NH₃⁹⁺ as a puckered square: a lower bound from the local energy, built term by term

An electron moves around these fixed nuclei, with positions (x, y, z) in bohr:
  1: charge 7 at (0.002, 0, 0.001)
  2: charge 1 at (−0.154, 0.156, −0.101)
  3: charge 1 at (−0.154, −0.156, −0.101)
  4: charge 1 at (−0.31, 0, 0.001)
E is the ground-state energy. In atomic units, without the constant repulsion between the nuclei, H = −∇²/2 + V, where V is the sum over the nuclei of −(charge)/(distance from the nucleus). Write Δ for ∇².
A variational calculation with many Gaussians gives E ≈ −35.515 (computed). The task is to prove a lower bound without a basis set.

Terms that are alike share a coefficient, and are written as sums:
  Σ is over all the nuclei
  Σ_A is over nucleus 1
  Σ_B is over nuclei 2 and 3
  Σ_C is over nucleus 4
  Σ_K is over the pairs (1, 2) and (1, 3), 0.24 apart
  Σ_L is over the pairs (2, 4) and (3, 4), 0.24 apart
  Σ_M is over the pair (1, 4), 0.31 apart
  Σ_N is over the pair (2, 3), 0.31 apart
  Σ_T is over the triple (1, 2, 3)
Inside a sum, a, b and d are the electron's distances from the first, second and third nucleus. So |∇a| = 1 and Δa = 2/a, and c = ∇a·∇b is the cosine of the angle between the directions to the two nuclei. Also r² = x² + y² + z².

The local energy of φ = exp(−S) is
  W = Hφ/φ = V + ΔS/2 − |∇S|²/2.
For any state ψ, integration by parts gives ⟨ψ|H − W|ψ⟩ = ∫|∇ψ − ψ∇φ/φ|²/2 ≥ 0, so E ≥ inf W (Barta's inequality). Here S must be finite inside the region. It may have cusps, but no kink across a surface, which would add a delta function to W. W is concave in the coefficients of S, so optimizing them is a convex problem with one constraint for each configuration, and only a few constraints are active. Adding a multiple of f to S changes W at the rate Δf/2 − ∇S·∇f. It can raise the best bound by at most its coefficient times the sum of these rates, weighted by the active constraints' Lagrange multipliers. Limits are for ε → 0⁺. Where W diverges, the constraint is that its leading coefficient is not negative, and the rates are those of that coefficient. The rates use the printed coefficients. Multipliers and optimized values are only computed. The multipliers add up to 1, apart from those where W diverges, and negligible ones are left out. “Proved” means that W ≥ the bound was verified for all configurations by interval arithmetic on boxes, with 1/r as a coordinate far away, and with each pole bounded through its coefficient. Proved bounds are rounded down, and the gaps and their percentages come from the bounds and E as printed.

Start with S = α Σ_A(a) + β Σ_B(a) + γ Σ_C(a), a product of orbitals on all the nuclei. W's poles at the nuclei must not be negative, so α ≥ 7, β ≥ 1 and γ ≥ 1. But far away all the ∇a are parallel, so |∇S|² tends to at least 100, and the best bound is only −50. S needs each cusp only near its own nucleus.

Each new term comes from a scan of simple ones, with additive constants sized from the variational calculation. Every candidate in turn is added, with all the coefficients roughly optimized, and one is picked by how close its bound comes to the computed E, with a penalty for a long formula. The other candidates shown are sampled afterwards, favouring those that gain, but leaving out any that beat it or nearly tie. Pairs of the candidates shown are tried too, though some may be skipped. A pair is kept only if it looks clearly better than those tried that include the term picked and have no tiny coefficient. The search also tries dropping a term that it added earlier. These tries are reported only when they are adopted.

Round 1. About 330 candidates are tried for a term δf, including these:
  f = ln(Σ_A(exp(−4a)) + 0.7 Σ_B(exp(−4a)) + Σ_C(exp(−4a))).
  f = ln(Σ(exp(−8a))), for which, with m for the sum, ∇m = Σ((−8 exp(−8a))∇a), Δm = Σ((64 − 16/a) exp(−8a)) and Δf = Δm/m − |∇m|²/m².
  f = ln(Σ(1/(0.2 + a²))), for which, with m for the sum, ∇m = Σ((−2a/(0.2 + a²)²)∇a), Δm = Σ(8a²/(0.2 + a²)³ − 6/(0.2 + a²)²) and Δf = Δm/m − |∇m|²/m².
  f = ln(10 Σ_A(exp(−4a)) + Σ_B(exp(−4a)) + Σ_C(exp(−4a))).
  f = Σ_N((a − b)²), Δf = Σ_N(12 − 4a/b − 4b/a − 4c).
With all the coefficients optimized again:
  f | best δ | bound
  ln(Σ_A(exp(−4a)) + 0.7 Σ_B(exp(−4a)) + Σ_C(exp(−4a))) | −0.81 | −37.0
  ln(Σ(exp(−8a))) | −0.22 | −37.4
  ln(Σ(1/(0.2 + a²))) | no gain (meaning under about 1% of what is left to gain)
  ln(10 Σ_A(exp(−4a)) + Σ_B(exp(−4a)) + Σ_C(exp(−4a))) | −1.3 | −36.2
  Σ_N((a − b)²) | −1.4 | −41.2
Keep ln(10 Σ_A(exp(−4a)) + Σ_B(exp(−4a)) + Σ_C(exp(−4a))), so that S = α Σ_A(a) + β Σ_B(a) + γ Σ_C(a) + δ ln(10 Σ_A(exp(−4a)) + Σ_B(exp(−4a)) + Σ_C(exp(−4a))).
With δ = −1.3, γ = 0.07, β = 0.12 and α = 2.4, E ≥ −36.22 is proved, which leaves a gap of 0.71 to the computed E.
At the optimum, the active constraints are:
  (1) (−0.135, 0, −0.185), 0.18 from nuclei 2 and 3: multiplier 0.47
  (2) (0.04, 0, 0.09), 0.097 from nucleus 1: multiplier 0.41
  (3) (−0.02, 0, 0.12), 0.12 from nucleus 1: multiplier 0.12

Round 2. About 310 candidates are tried for a term ηf, including these:
  f = Σ_K(ln(a + b)), Δf = Σ_K(2/(a(a + b)) + 2/(b(a + b)) − 2(1 + c)/(a + b)²).
  f = Σ_A(√(0.1 + a²)), Δf = Σ_A(3/√(0.1 + a²) − a²/((0.1 + a²)√(0.1 + a²))).
  f = Σ_L(a/(0.2 + b)), Δf = Σ_L(2/(a(0.2 + b)) − 2a/(b(0.2 + b)²) − 2c/(0.2 + b)² + 2a/(0.2 + b)³).
  f = ln(Σ_A(exp(−15a)) + 30 Σ_B(exp(−15a)) + Σ_C(exp(−15a))).
  f = ln(Σ_A(exp(−15a)) + 10 Σ_B(exp(−15a)) + Σ_C(exp(−15a))).
With all the coefficients optimized again:
  f | rates at (1), (2), (3) | weighted sum | best η | bound
  Σ_K(ln(a + b)) | −12, −24, −23 | −18 | −0.027 | −35.74
  Σ_A(√(0.1 + a²)) | −0.59, 2.2, 1.6 | 0.82 | 0.26 | −36.07
  Σ_L(a/(0.2 + b)) | 10.5, −7.91, −10.2 | 0.47 | no gain
  ln(Σ_A(exp(−15a)) + 30 Σ_B(exp(−15a)) + Σ_C(exp(−15a))) | 39, 44, 51 | 42 | 0.0020 | −36.13
  ln(Σ_A(exp(−15a)) + 10 Σ_B(exp(−15a)) + Σ_C(exp(−15a))) | 40, 15, 41 | 30 | 0.0020 | −36.14
Keep Σ_K(ln(a + b)), so that S = α Σ_A(a) + β Σ_B(a) + γ Σ_C(a) + δ ln(10 Σ_A(exp(−4a)) + Σ_B(exp(−4a)) + Σ_C(exp(−4a))) + η Σ_K(ln(a + b)).
With η = −0.027, δ = −1.26, γ = 0.09, β = 0.192 and α = 2.66, E ≥ −35.75 is proved, which leaves a gap of 0.24.
At the optimum, the active constraints are:
  (1) (−0.03, 0, 0.18), 0.18 from nucleus 1: multiplier 0.33
  (2) (−0.18, 0, −0.22), 0.20 from nuclei 2 and 3: multiplier 0.28
  (3) (−0.08, 0.09, −0.06), 0.11 from nucleus 2: multiplier 0.2
  (4) (0.09, 0, 0.09), 0.13 from nucleus 1: multiplier 0.19
  (5) (0.002 + ε, 0, 0.001), on nucleus 1: εW → α − 3.62δ + 8.23η − 7 (to three digits), multiplier 1.4

Round 3. About 310 candidates are tried for a term ζf, including these:
  f = Σ_T(ln(a + b + d)).
  f = Σ_K(ab/(a + b)), Δf = Σ_K(2a/(b(a + b)) + 2b/(a(a + b)) + 2c/(a + b) − 2a(2 + c)/(a + b)² − 2b(2 + c)/(a + b)² + 4ab(1 + c)/(a + b)³).
  f = z²/(0.03 + r²), Δf = 2/(0.03 + r²) − 14z²/(0.03 + r²)² + 8r²z²/(0.03 + r²)³.
  f = Σ_M(ab/(a + b)), Δf = Σ_M(2a/(b(a + b)) + 2b/(a(a + b)) + 2c/(a + b) − 2a(2 + c)/(a + b)² − 2b(2 + c)/(a + b)² + 4ab(1 + c)/(a + b)³).
  f = Σ_C(ln(0.01 + a²)), Δf = Σ_C(6/(0.01 + a²) − 4a²/(0.01 + a²)²).
  f = Σ_K(1/(a + b)), Δf = Σ_K(−2/(a(a + b)²) − 2/(b(a + b)²) + 4(1 + c)/(a + b)³).
  f = Σ_B(1/(0.1 + a²)), Δf = Σ_B(8a²/(0.1 + a²)³ − 6/(0.1 + a²)²).
With all the coefficients optimized again:
  f | rates at (1), (2), (3), (4), (5) | weighted sum | best ζ | bound
  Σ_T(ln(a + b + d)) | −14.1, −7.42, 32.5, −15.5, 2.06 | −0.29 | no gain
  Σ_K(ab/(a + b)) | −3.3, −1.5, 0.64, −1.5, 2.0 | 1.1 | no gain
  z²/(0.03 + r²) | −44, −15, 7.9, −13, 0 | −20 | −0.0011 | −35.728
  Σ_M(ab/(a + b)) | −1.6, −1.2, −0.55, −0.78, 1.0 | 0.28 | no gain
  Σ_C(ln(0.01 + a²)) | −9.7, −4.9, 21, −25, 0 | −5.1 | −0.0096 | −35.701
  Σ_K(1/(a + b)) | 85, 77, −250, 110, −34 | −27 | −0.0032 | −35.686
  Σ_B(1/(0.1 + a²)) | 136, −26.5, −307, 165, 0 | 7.4 | 0.0010 | −35.734
Keep Σ_K(1/(a + b)), so that S = α Σ_A(a) + β Σ_B(a) + γ Σ_C(a) + δ ln(10 Σ_A(exp(−4a)) + Σ_B(exp(−4a)) + Σ_C(exp(−4a))) + η Σ_K(ln(a + b)) + ζ Σ_K(1/(a + b)).
With ζ = −0.003, η = −0.044, δ = −1.254, γ = 0.086, β = 0.218 and α = 2.723, E ≥ −35.692 is proved, which leaves a gap of 0.18.
At the optimum, the active constraints are:
  (1) (−0.05, 0, 0.22), 0.23 from nucleus 1: multiplier 0.44
  (2) (−0.07, 0.04, −0.1), 0.13 from nucleus 1: multiplier 0.29
  (3) (−0.25, 0.21, −0.15), 0.12 from nucleus 2: multiplier 0.18
  (4) (0.037, 0.001, −0.002), 0.035 from nucleus 1: multiplier 0.09

Round 4. About 310 candidates are tried for a term κf, including these:
  f = Σ_C(√(0.03 + a²)), Δf = Σ_C(3/√(0.03 + a²) − a²/((0.03 + a²)√(0.03 + a²))).
  f = Σ_M(ln(a + b)), Δf = Σ_M(2/(a(a + b)) + 2/(b(a + b)) − 2(1 + c)/(a + b)²).
  f = Σ_K(a/(0.2 + b)), Δf = Σ_K(2/(a(0.2 + b)) − 2a/(b(0.2 + b)²) − 2c/(0.2 + b)² + 2a/(0.2 + b)³).
  f = Σ_K(a/(0.05 + b)), Δf = Σ_K(2/(a(0.05 + b)) − 2a/(b(0.05 + b)²) − 2c/(0.05 + b)² + 2a/(0.05 + b)³).
With all the coefficients optimized again:
  f | rates at (1), (2), (3), (4) | weighted sum | best κ | bound
  Σ_C(√(0.03 + a²)) | −0.71, 3.9, −0.19, −4.0 | 0.42 | 0.18 | −35.641
  Σ_M(ln(a + b)) | −12, 8.6, −13, 28 | −2.6 | −0.020 | −35.648
  Σ_K(a/(0.2 + b)) | −8.59, 2.51, −21.7, 84.3 | 0.63 | no gain
  Σ_K(a/(0.05 + b)) | −8.8, 8.6, −4.2, 120 | 8.7 | no gain
Keep Σ_C(√(0.03 + a²)), so that S = α Σ_A(a) + β Σ_B(a) + γ Σ_C(a) + δ ln(10 Σ_A(exp(−4a)) + Σ_B(exp(−4a)) + Σ_C(exp(−4a))) + η Σ_K(ln(a + b)) + ζ Σ_K(1/(a + b)) + κ Σ_C(√(0.03 + a²)).
With κ = 0.18, ζ = −0.0038, η = −0.0493, δ = −1.243, γ = −0.074, β = 0.228 and α = 2.78, E ≥ −35.645 is proved, which leaves a gap of 0.13.
At the optimum, the active constraints are:
  (1) (0, 0, 0.23), 0.23 from nucleus 1: multiplier 0.33
  (2) (−0.104, 0.026, −0.095), 0.14 from nucleus 2: multiplier 0.32
  (3) (0.11, 0, 0.1), 0.15 from nucleus 1: multiplier 0.2
  (4) (−0.23, 0.22, −0.15), 0.11 from nucleus 2: multiplier 0.1
  (5) (0.028, 0, −0.001), 0.026 from nucleus 1: multiplier 0.05
  (6) (ε − 0.31, 0, 0.001), on nucleus 4: εW → γ − 0.864δ − 1 (to three digits), multiplier 0.14

Round 5. About 300 candidates are tried for a term νf, including these:
  f = Σ_M(ln(0.03 + ab)), Δf = Σ_M(2a/(b(0.03 + ab)) + 2b/(a(0.03 + ab)) + 2c/(0.03 + ab) − a²/(0.03 + ab)² − b²/(0.03 + ab)² − 2abc/(0.03 + ab)²).
  f = Σ_M(ln(0.01 + ab)), Δf = Σ_M(2a/(b(0.01 + ab)) + 2b/(a(0.01 + ab)) + 2c/(0.01 + ab) − a²/(0.01 + ab)² − b²/(0.01 + ab)² − 2abc/(0.01 + ab)²).
  f = Σ_K(ln(a² + b²)), Δf = Σ_K(12/(a² + b²) − 4a²/(a² + b²)² − 4b²/(a² + b²)² − 8abc/(a² + b²)²).
  f = Σ_N(ln(0.1 + (a − b)²)), Δf = Σ_N(4(a − b)/(a(0.1 + (a − b)²)) − 4(a − b)/(b(0.1 + (a − b)²)) + 4(1 − c)/(0.1 + (a − b)²) + 8(a − b)²(c − 1)/(0.1 + (a − b)²)²).
  f = Σ_M((a − b)⁴), Δf = Σ_M(8(a − b)³/a − 8(a − b)³/b + 24(1 − c)(a − b)²).
  f = Σ_T(ln(a² + b² + d²)).
With all the coefficients optimized again:
  f | rates at (1), (2), (3), (4), (5), (6) | weighted sum | best ν | bound
  Σ_M(ln(0.03 + ab)) | −22, 4.9, −21, −18, 250, 10 | 2.2 | 0.0016 | −35.639
  Σ_M(ln(0.01 + ab)) | −29, 3.0, −33, −24, 410, 31 | 7.2 | 0.00065 | −35.639
  Σ_K(ln(a² + b²)) | −59.8, 137, −61.2, −59.5, 18.6, 0 | 6.8 | 0.00044 | −35.639
  Σ_N(ln(0.1 + (a − b)²)) | 6.2, 29, 7.2, −16, 14, 0 | 12 | 0.0021 | −35.626
  Σ_M((a − b)⁴) | 0.14, 0.13, −0.21, 0.025, −4.3, −0.12 | −0.18 | −0.096 | −35.633
  Σ_T(ln(a² + b² + d²)) | −27, 100, −28, −26, 2.8, 0 | 15 | 0.0023 | −35.620
Keep Σ_T(ln(a² + b² + d²)), so that S = α Σ_A(a) + β Σ_B(a) + γ Σ_C(a) + δ ln(10 Σ_A(exp(−4a)) + Σ_B(exp(−4a)) + Σ_C(exp(−4a))) + η Σ_K(ln(a + b)) + ζ Σ_K(1/(a + b)) + κ Σ_C(√(0.03 + a²)) + ν Σ_T(ln(a² + b² + d²)).
With ν = 0.0023, κ = 0.19, ζ = −0.005, η = −0.055, δ = −1.26, γ = −0.089, β = 0.223 and α = 2.733, E ≥ −35.623 is proved, which leaves a gap of 0.11.

In all, S = 2.733 Σ_A(a) + 0.223 Σ_B(a) − 0.089 Σ_C(a) − 1.26 ln(10 Σ_A(exp(−4a)) + Σ_B(exp(−4a)) + Σ_C(exp(−4a))) − 0.055 Σ_K(ln(a + b)) − 0.005 Σ_K(1/(a + b)) + 0.19 Σ_C(√(0.03 + a²)) + 0.0023 Σ_T(ln(a² + b² + d²))
gives E ≥ −35.623. The gap is 0.30% of the binding energy, −E.